Moment hierarchy for the spin-1/2 Heisenberg model on a six-coordinated hexagonal net, J = (1, 1, 1)

Spins 1/2 sit on an infinite six-coordinated hexagonal net. Its 3D cell has six sites (A1 to A6), and A1(0,0,1) is A1 shifted by (0,0,1) cells. Each cell's 18 bonds form three symmetry classes:
class 1, J₁ = 1: A1–A4, A1–A6, A2–A3, A2–A5, A3–A5, A4–A6 (making triangles)
class 2, J₂ = 1: A1–A1(0,0,1), A2–A2(0,0,1), A3–A3(0,0,1), A4–A4(0,0,1), A5–A5(0,0,1), A6–A6(0,0,1) (making chains)
class 3, J₃ = 1: A1–A2, A1–A2(0,0,−1), A3–A4(1,1,0), A3–A4(1,1,1), A5–A6(0,1,0), A5–A6(0,1,1) (making chains)
H = Σ J Sᵢ·Sⱼ counts each bond once, with ħ = 1. Bound the ground-state energy per site, e.

Bounds and proved ranges are rounded outwards (lower ends down, upper ends up), and a tiny safety margin can shift even round values. Gaps and percentages come from the printed numbers.

Let c₁, c₂, c₃ be the means of ⟨S·S⟩ over each class. Then e = c₁ + c₂ + c₃. Adding angular momenta shows 2c₁ + 2c₂ ≥ −3/2 on a four-arm star (A1, A4, A6, A1(0,0,1), A1(0,0,−1)), c₂ + 2c₃ ≥ −3/4 on a triangle (A1, A2, A2(0,0,−1)) and 3c₁ ≥ −3/4 on a triangle (A1, A4, A6). Multiplying by 0.25, 0.5 and 1/6 and summing gives e ≥ −0.8750.

Any state bounds e from above. These repeat a unit along the given cell vectors, perhaps with commuting or disjoint gates on top, so that interval arithmetic can evaluate them on the infinite lattice.
optimized unit | repeated by | e ≤
twelve unentangled spins | (1,0,0) (0,1,0) (0,0,2) | −0.375 + 10⁻⁶
twelve spins with 36 commuting gates exp(−iθSᶻSᶻ), one a bond, in local axes | (1,0,0) (0,1,0) (0,0,2) | −0.5313
one 16-site and one 8-site cluster | (1,0,0) (0,1,2) (0,0,4) | −0.5122
one 16-site and one 8-site cluster joined by one 4-site, six 3-site and one 2-site gate | (1,0,0) (0,1,2) (0,0,4) | −0.5545

The matrix ⟨P†Q⟩ over any list of operators is positive semidefinite in every state. A ground state averaged over symmetries keeps its energy, so entries can be equated under translations and 24 point operations, and many vanish or coincide by spin symmetries and time reversal. Optimizing over the remaining entries, or moments, is a semidefinite program, whose dual certificate is verified in interval arithmetic. The list is centred on A1, with 1 included, and reach is the sum of an operator's sites' distances from the centre, in bonds. For example, with A1, A4, A1(0,0,1) as sites 0 to 2, the matrix's real part, summed over components, includes
P \ Q | S₀ | S₁ | S₂ | iS₀×S₁ | iS₀×S₂
S₀ | 3/4 | c₁ | c₂ | −c₁ | −c₂
S₁ | c₁ | 3/4 | ⟨S₁·S₂⟩ | c₁ | 0
S₂ | c₂ | ⟨S₁·S₂⟩ | 3/4 | 0 | c₂
iS₀×S₁ | −c₁ | c₁ | 0 | 3/8 − (1/2)c₁ | (1/2)⟨S₁·S₂⟩
iS₀×S₂ | −c₂ | 0 | c₂ | (1/2)⟨S₁·S₂⟩ | 3/8 − (1/2)c₂

rung | operators added (how many) | moments | e ≥ | relative gap to −0.5545 | uncertified c₁, c₂, c₃ | seconds
1 | Sᵢ to reach 1 (7) | 7 | −1.2188 | 120% | −0.375, −0.656, −0.188 | <0.1
2 | Sᵢ to reach 3 (53) | 67 | −1.2188 | 120% | −0.375, −0.656, −0.188 | <0.1
3 | Sᵢ·Sⱼ on bonds to reach 3 (32) | 130 | −0.8784 | 58% | −0.250, −0.507, −0.122 | <0.1
4 | Sᵢ×Sⱼ on bonds to reach 5 (92) | 559 | −0.6791 | 22% | −0.225, −0.335, −0.119 | 0.5
5 | rank-2 SᵢSⱼ on bonds to reach 3 (32) | 559 | −0.6791 | 22% | −0.225, −0.335, −0.119 | 0.5
6 | products of spins two steps apart to reach 2 (81) | 1202 | −0.6720 | 21% | −0.221, −0.336, −0.115 | 2
7 | three-spin products to reach 2 (60) | 1377 | −0.6567 | 18% | −0.202, −0.343, −0.111 | 3
8 | three-spin products to reach 4 (276) | 4424 | −0.6479 | 17% | −0.198, −0.345, −0.105 | 36
Rank 2 is the symmetric traceless part of the tensor product, and pairs two steps apart get all three products. Three-spin products live on connected triples, as Sᵢ(Sⱼ·Sₖ) and Sᵢ·(Sⱼ×Sₖ). The levels of a two-arm star require 2c₂ ≥ −1, but rungs 1, 2 and 3 have −1.312, −1.312 and −1.014. Rung 4 has −0.670.

Starting from rung 7's −0.6567, each group of operators is either dropped or extended by one shell, and the extensions' gains were used to choose rung 8:
operators | e ≥ if dropped | next reach (how many) | moments | e ≥ if extended
Sᵢ | −0.6750 | 4 (105) | 1962 | −0.6566
Sᵢ·Sⱼ on bonds | −0.6572 | 4 (46) | 1460 | −0.6565
Sᵢ×Sⱼ on bonds | −0.6768 | 6 (118) | 1704 | −0.6564
rank-2 SᵢSⱼ on bonds | −0.6567 | 4 (46) | 1460 | −0.6567
products of spins two steps apart | −0.6613 | 3 (165) | 1946 | −0.6548
three-spin products | −0.6720 | 3 (156) | 1724 | −0.6501
Dropping Sᵢ×Sⱼ on bonds costs most, 0.0201 or 20% of that rung's gap. Of the extensions that were run, that of three-spin products gains most, 0.0066 or 6.5% of that rung's gap. Adding Sᵢ·Sⱼ on bonds gained 0.3404 at first, but only 0.0005 of that is lost by dropping them now.

Rung 8 raises the −0.8750 worked out above to −0.6479, with a separate certificate that isn't printed. So −0.6479 ≤ e ≤ −0.5545, which is 0.1795 to 0.2729 below the unentangled state's −0.375. Diagonalizing 18 sites with periods (1,0,0) (0,1,0) (0,0,3) gives an uncertified −0.6073. Minimizing and maximizing a mean under rung 7 and e ≤ −0.5545 bounds it too.
symmetry-averaged mean | rung 8, uncertified | best trial state | proved range
c₁ | −0.198 | −0.166 | −0.251 to −0.045
c₂ | −0.345 | −0.328 | −0.458 to −0.044
c₃ | −0.105 | −0.061 | −0.310 to 0.041
S·S on A1–A4(0,0,1) (2 steps) | 0.104 | not run | −0.029 to 0.148
S·S on A1–A2(0,0,1) (2 steps) | 0.133 | not run | ≥ −0.160
S·S on A1–A4(0,0,2) (3 steps) | −0.061 | not run | −0.224 to 0.173
S·S on A1–A3(0,0,1) (3 steps) | −0.062 | not run | not run
S·S on A1–A4(0,0,3) (4 steps) | 0.024 | not run | not run

At other values of the spin S, rung 7 and a state with commuting gates, its repeating unit and angles chosen afresh for each row, give these bounds, beside the rung's uncertified means, all divided by S²:
S | e/S² ≥ | e/S² ≤ | relative gap | c₁ | c₂ | c₃ | S·S on A1–A4(0,0,1)
1 | −2.1303 | −1.8039 | 18% | −0.68 | −1.11 | −0.35 | 0.43
3/2 | −1.9545 | −1.6937 | 15% | −0.62 | −1.03 | −0.31 | 0.44
2 | −1.8681 | −1.6494 | 13% | −0.59 | −0.99 | −0.29 | 0.44
5/2 | −1.8170 | −1.6151 | 13% | −0.57 | −0.96 | −0.28 | 0.44
3 | −1.7834 | −1.5989 | 12% | −0.56 | −0.95 | −0.28 | 0.44